29 free fermions in a polyomino of 14 squares

· A B C D ·
E F G H I J
K L M N · ·

A to N are unit squares. Spinless fermions fill the lowest 29 levels λₙ of the continuum −∇² in their union, which has hard walls. Bound each level and the total energy. Which level is sin πx sin πy?

Bounds are rounded outwards (lower ones down, upper ones up). Gaps and percentages come from the printed bounds.

With area 14, the Li–Yau bound on the sum is 2π×29²/14 ≥ 377.4. Cutting the region into rectangles, and freeing each side that isn't entirely wall, lowers every level. A rectangle's levels are π² times the sum of (half-waves/length)² along x and y:

piece | size | hard on | levels/π²
ABCFGHLMN | 3×3 | bottom, top | 0 + (1/3)² = 1/9; (1/3)² + (1/3)² = 2/9; 0 + (2/3)² = 4/9; (1/3)² + (2/3)² = 5/9; (2/3)² + (1/3)² = 5/9; (2/3)² + (2/3)² = 8/9; 0 + 1 = 1; (1/3)² + 1 = 10/9; 1 + (1/3)² = 10/9; (2/3)² + 1 = 13/9; 1 + (2/3)² = 13/9; 0 + (4/3)² = 16/9; (1/3)² + (4/3)² = 17/9; (4/3)² + (1/3)² = 17/9; 1 + 1 = 2; (2/3)² + (4/3)² = 20/9; (4/3)² + (2/3)² = 20/9; 0 + (5/3)² = 25/9; 1 + (4/3)² = 25/9; (4/3)² + 1 = 25/9; too high: (1/3)² + (5/3)² = 26/9
DI | 1×2 | bottom, top | 0 + (1/2)² = 1/4; 0 + 1 = 1; 1 + (1/2)² = 5/4; 1 + 1 = 2; 0 + (3/2)² = 9/4; too high: 1 + (3/2)² = 13/4
EK | 1×2 | left, bottom, top | (1/2)² + (1/2)² = 1/2; (1/2)² + 1 = 5/4; (1/2)² + (3/2)² = 5/2; (3/2)² + (1/2)² = 5/2; too high: (3/2)² + 1 = 13/4
J | 1×1 | right, bottom, top | (1/2)² + 1 = 5/4; too high: (3/2)² + 1 = 13/4

Hard partitions raise every level:

piece | size | levels/π²
ABCFGHLMN | 3×3 | (1/3)² + (1/3)² = 2/9; (1/3)² + (2/3)² = 5/9; (2/3)² + (1/3)² = 5/9; (2/3)² + (2/3)² = 8/9; (1/3)² + 1 = 10/9; 1 + (1/3)² = 10/9; (2/3)² + 1 = 13/9; 1 + (2/3)² = 13/9; (1/3)² + (4/3)² = 17/9; (4/3)² + (1/3)² = 17/9; 1 + 1 = 2; (2/3)² + (4/3)² = 20/9; (4/3)² + (2/3)² = 20/9; 1 + (4/3)² = 25/9; (4/3)² + 1 = 25/9; (1/3)² + (5/3)² = 26/9; (5/3)² + (1/3)² = 26/9; (2/3)² + (5/3)² = 29/9; (5/3)² + (2/3)² = 29/9; (4/3)² + (4/3)² = 32/9; 1 + (5/3)² = 34/9; (5/3)² + 1 = 34/9; too high: (1/3)² + 2² = 37/9
D | 1×1 | 1 + 1 = 2; too high: 1 + 2² = 5
EK | 1×2 | 1 + (1/2)² = 5/4; 1 + 1 = 2; 1 + (3/2)² = 13/4; too high: 2² + (1/2)² = 17/4
IJ | 2×1 | (1/2)² + 1 = 5/4; 1 + 1 = 2; (3/2)² + 1 = 13/4; too high: (1/2)² + 2² = 17/4

Crouzeix–Raviart levels μₙ on triangles of diameter at most h give 1/λₙ ≤ 1/μₙ + (0.1893h)² (Liu). This proves λ₃₁ ≥ 34.9, which lets the Lehmann–Goerisch method turn 30 piecewise polynomial Ritz functions into lower bounds. Level by level, there are four lower bounds and two upper ones:

n | ≥ cut | ≥ enclosing 6×3 box | ≥ Liu | ≥ Lehmann | ≤ Ritz | ≤ partitioned
1 | 1.09 | 1.37 | 1.77 | 1.78009 | 1.78010 | 2.20
2 | 2.19 | 2.19 | 3.40 | 3.42080 | 3.42081 | 5.49
3 | 2.46 | 3.56 | 5.15 | 5.16735 | 5.16737 | 5.49
4 | 4.38 | 4.66 | 5.32 | 5.34534 | 5.34536 | 8.78
5 | 4.93 | 5.48 | 7.48 | 7.51253 | 7.51254 | 10.97
6 | 5.48 | 5.48 | 8.36 | 8.41244 | 8.41246 | 10.97
7 | 5.48 | 6.85 | 10.35 | 10.41784 | 10.41786 | 12.34
8 | 8.77 | 7.95 | 10.57 | 10.63089 | 10.63090 | 12.34
9 | 9.86 | 8.77 | 11.27 | 11.33984 | 11.33986 | 14.26
10 | 9.86 | 10.14 | 12.61 | 12.68833 | 12.68835 | 14.26
11 | 10.96 | 10.96 | 13.80 | 13.88044 | 13.88046 | 18.65
12 | 10.96 | 10.96 | 14.69 | 14.79413 | 14.79416 | 18.65
13 | 12.33 | 11.24 | 15.51 | 15.61470 | 15.61472 | 19.74
14 | 12.33 | 12.33 | 17.27 | 17.40679 | 17.40682 | 19.74
15 | 12.33 | 14.25 | 18.32 | 18.48588 | 18.48590 | 19.74
16 | 14.25 | 14.25 | 19.03 | 19.19644 | 19.19649 | 19.74
17 | 14.25 | 14.53 | 19.60 | 19.73920 | 19.73921 | 21.94
18 | 17.54 | 16.72 | 20.71 | 20.92369 | 20.92376 | 21.94
19 | 18.64 | 17.82 | 22.52 | 22.76824 | 22.76835 | 27.42
20 | 18.64 | 17.82 | 23.43 | 23.68735 | 23.68747 | 27.42
21 | 19.73 | 18.64 | 24.02 | 24.25582 | 24.25602 | 28.52
22 | 19.73 | 18.64 | 25.07 | 25.36385 | 25.36404 | 28.52
23 | 21.93 | 19.73 | 25.96 | 26.25342 | 26.25367 | 31.81
24 | 21.93 | 20.01 | 28.01 | 28.37032 | 28.37068 | 31.81
25 | 22.20 | 21.93 | 28.37 | 28.69668 | 28.69737 | 32.08
26 | 24.67 | 21.93 | 28.80 | 29.14875 | 29.14948 | 32.08
27 | 24.67 | 23.30 | 29.80 | 30.17328 | 30.17452 | 35.10
28 | 27.41 | 23.30 | 31.11 | 31.55128 | 31.55288 | 37.29
29 | 27.41 | 24.39 | 31.61 | 32.09640 | 32.09815 | 37.29

Below, bracketing sums the cut and partitioned columns, and the finer Liu row and the last row sum theirs. The other rows are separate runs. Rows with a polynomial degree use Lehmann–Goerisch and Ritz, on meshes that are plain or graded towards the re-entrant corners. Liu's totals are compared with the last upper bound.

method | size | total ≥ | total ≤ | gap/upper | time
bracketing | 4 and 4 pieces | 406 | 607 | 33% | –
Liu, h = 0.35 | 636 edges | 450.9 | – | 13% | 90 ms
Liu, h = 0.088 | 10608 edges | 513.9 | – | 1.0% | 1.9 s
degree 2 | 189 functions | no bound, as Ritz value 30 is 36.51 | 543.5 | – | 10 ms
degree 3 | 451 functions | 509 | 521 | 2.3% | 40 ms
degree 3, graded | 757 functions | 512.6 | 520.2 | 1.5% | 70 ms
degree 5, graded | 3051 functions | 519.1221 | 519.1298 | 0.0015% | 0.2 s

The function sin πx sin πy vanishes on every grid line, so 2π² = 19.739… is an exact level. Only the enclosure of λ₁₇ contains it, so it is that level, and simple. It has 14 nodal domains, where Courant's theorem allows 17.